Solvable potentials from below for a well between two plateaus

(a) A particle on the line has H = −d²/dx² + V with V = 36 tanh⁴x − (1/4) tanh²x − (1/4) tanh x (ħ²/2m = 1). E₀ < E₁ < … are its levels. Bound the first levels from below, each by its own solvable potential, and enclose the spacing E₁ − E₀.
(b) As in (a), with V = 36 tanh⁴x − (1/4) tanh²x − (1/2) tanh x.

Bounds are rounded outwards (lower ones down, upper ones up). Percentages and bounds on E₁ − E₀ come from the rounded numbers as printed.

(a) Put t = tanh x ∈ (−1, 1), so that t′ = 1 − t² and V = 36t⁴ − t²/4 − t/4, which tends to 36 on the left and 71/2 on the right.

By the min–max principle, V ≥ V₀ + C everywhere puts each level at least C above the matching level of V₀. The best V₀ can differ for each n.

Level n = 0. The Rosen–Morse potential V₀ = 12t² has levels eₙ = 12 − (3 − n)² while 3 − n > 0, and a continuum from 12. Since
  V − V₀ + 7/6 = 36t⁴ − 49t²/4 − t/4 + 7/6 = 36(t + 5/12)²(t − 5/12)² + (1/4)(t − 1/2)² + 11/576 ≥ 0
min–max gives E₀ ≥ 3 − 7/6 = 11/6.

Level n = 1. The Rosen–Morse potential V₀ = 594t²/25 has levels eₙ = 594/25 − (22/5 − n)² while 22/5 − n > 0, and a continuum from 594/25. Since
  V − V₀ + 2443/576 = 36t⁴ − 2401t²/100 − t/4 + 2443/576 = (t − 7/12)²[36(t + 7/12)² + 3/14] + 193t²/700 ≥ 0
min–max gives E₁ ≥ 61/5 − 2443/576 = 22921/2880.

Level n = 2. The Rosen–Morse potential V₀ = 30t² has levels eₙ = 30 − (5 − n)² while 5 − n > 0, and a continuum from 30. Since
  V − V₀ + 27/4 = 36t⁴ − 121t²/4 − t/4 + 27/4 = 36(t² − 5/12)² + (1 − t)(t/4 + 1/2) ≥ 0
min–max gives E₂ ≥ 21 − 27/4 = 57/4.

Upper bounds. The eigenvalues of H on any two-dimensional subspace, its Ritz values, lie above E₀ and E₁ in turn. Take φ = sech⁴x and the orthogonal χ = tφ. Matrix elements are taken as (g, Hh) = ∫(g′h′ + Vgh). Averaging over the normalized φ², (n + 8)⟨tⁿ⁺¹⟩ = n⟨tⁿ⁻¹⟩, so ⟨t⟩ = 0, ⟨t²⟩ = 1/9, ⟨t³⟩ = 0, ⟨t⁴⟩ = 1/33, ⟨t⁵⟩ = 0 and ⟨t⁶⟩ = 5/429. Then
  (φ, Hφ) = ⟨36t⁴ + 63t²/4 − t/4⟩ = 12/11 + 7/4 = 125/44
  (φ, Hχ) = ⟨36t⁵ + 79t³/4 − t²/4 − 4t⟩ = −1/36
  (χ, Hχ) = ⟨36t⁶ + 99t⁴/4 − t³/4 − 10t² + 1⟩ = 60/143 + 3/4 − 10/9 + 1 = 5449/5148
  ‖χ‖² = ⟨t²⟩ = 1/9
The Ritz values solve (E − 125/44)(E − 5449/572) = 1/144, so E₀ ≤ 3537/572 − √((478/143)² + 1/144) < 2.9 and E₁ ≤ 3537/572 + √((478/143)² + 1/144) < 9.6.

So 1.8 ≤ E₀ ≤ 2.9 and 7.9 ≤ E₁ ≤ 9.6, which gives 5.0 ≤ E₁ − E₀ ≤ 7.8. Numerically (not certified) the levels are 2.80, 9.42 and 16.72, so the lower bounds 1.8, 7.9 and 14.2 miss by 15%, 23% and 38% of the first spacing.

(b) Put t = tanh x ∈ (−1, 1), so that t′ = 1 − t² and V = 36t⁴ − t²/4 − t/2, which tends to 145/4 on the left and 141/4 on the right.

Level n = 0. The Rosen–Morse potential V₀ = 35t²/4 − 5t/8 has levels eₙ = 35/4 − (5/2 − n)² − (25/256)/(5/2 − n)² while 5/2 − n > √5/4, and a continuum from 65/8. Since
  V − V₀ + 7/10 = 36t⁴ − 9t² + t/8 + 7/10 = 36(t² − 1/8)² + (t/8 + 11/80) ≥ 0
min–max gives E₀ ≥ 159/64 − 7/10 = 571/320.

Level n = 1. The Rosen–Morse potential V₀ = 99t²/4 − 9t/20 has levels eₙ = 99/4 − (9/2 − n)² − (81/1600)/(9/2 − n)² while 9/2 − n > 3√10/20, and a continuum from 243/10. Since
  V − V₀ + 53/12 = 36t⁴ − 25t² − t/20 + 53/12 = 36(t² − 7/20)² + (1/5)(t − 1/8)² + 17/4800 ≥ 0
min–max gives E₁ ≥ 244919/19600 − 53/12 = 475057/58800.

Level n = 2. The Rosen–Morse potential V₀ = 30t² − t/2 has levels eₙ = 30 − (5 − n)² − (1/16)/(5 − n)² while 5 − n > 1/2, and a continuum from 59/2. Since
  V − V₀ + 51/8 = 36t⁴ − 121t²/4 + 51/8 = 36(t² − 121/288)² + 47/2304 ≥ 0
min–max gives E₂ ≥ 3023/144 − 51/8 = 2105/144.

Upper bounds. Take φ = (sech x)^(7/2) and the orthogonal χ = tφ. Averaging over the normalized φ², (n + 7)⟨tⁿ⁺¹⟩ = n⟨tⁿ⁻¹⟩, so ⟨t⟩ = 0, ⟨t²⟩ = 1/8, ⟨t³⟩ = 0, ⟨t⁴⟩ = 3/80, ⟨t⁵⟩ = 0 and ⟨t⁶⟩ = 1/64. Then
  (φ, Hφ) = ⟨36t⁴ + 12t² − t/2⟩ = 27/20 + 3/2 = 57/20
  (φ, Hχ) = ⟨36t⁵ + 31t³/2 − t²/2 − 7t/2⟩ = −1/16
  (χ, Hχ) = ⟨36t⁶ + 20t⁴ − t³/2 − 9t² + 1⟩ = 9/16 + 3/4 − 9/8 + 1 = 19/16
  ‖χ‖² = ⟨t²⟩ = 1/8
The Ritz values solve (E − 57/20)(E − 19/2) = 1/32, so E₀ ≤ 247/40 − √((133/40)² + 1/32) < 2.9 and E₁ ≤ 247/40 + √((133/40)² + 1/32) < 9.6.

So 1.7 ≤ E₀ ≤ 2.9 and 8.0 ≤ E₁ ≤ 9.6, which gives 5.1 ≤ E₁ − E₀ ≤ 7.9. Numerically (not certified) the levels are 2.79, 9.41 and 16.72, so the lower bounds 1.7, 8.0 and 14.6 miss by 16%, 21% and 32% of the first spacing.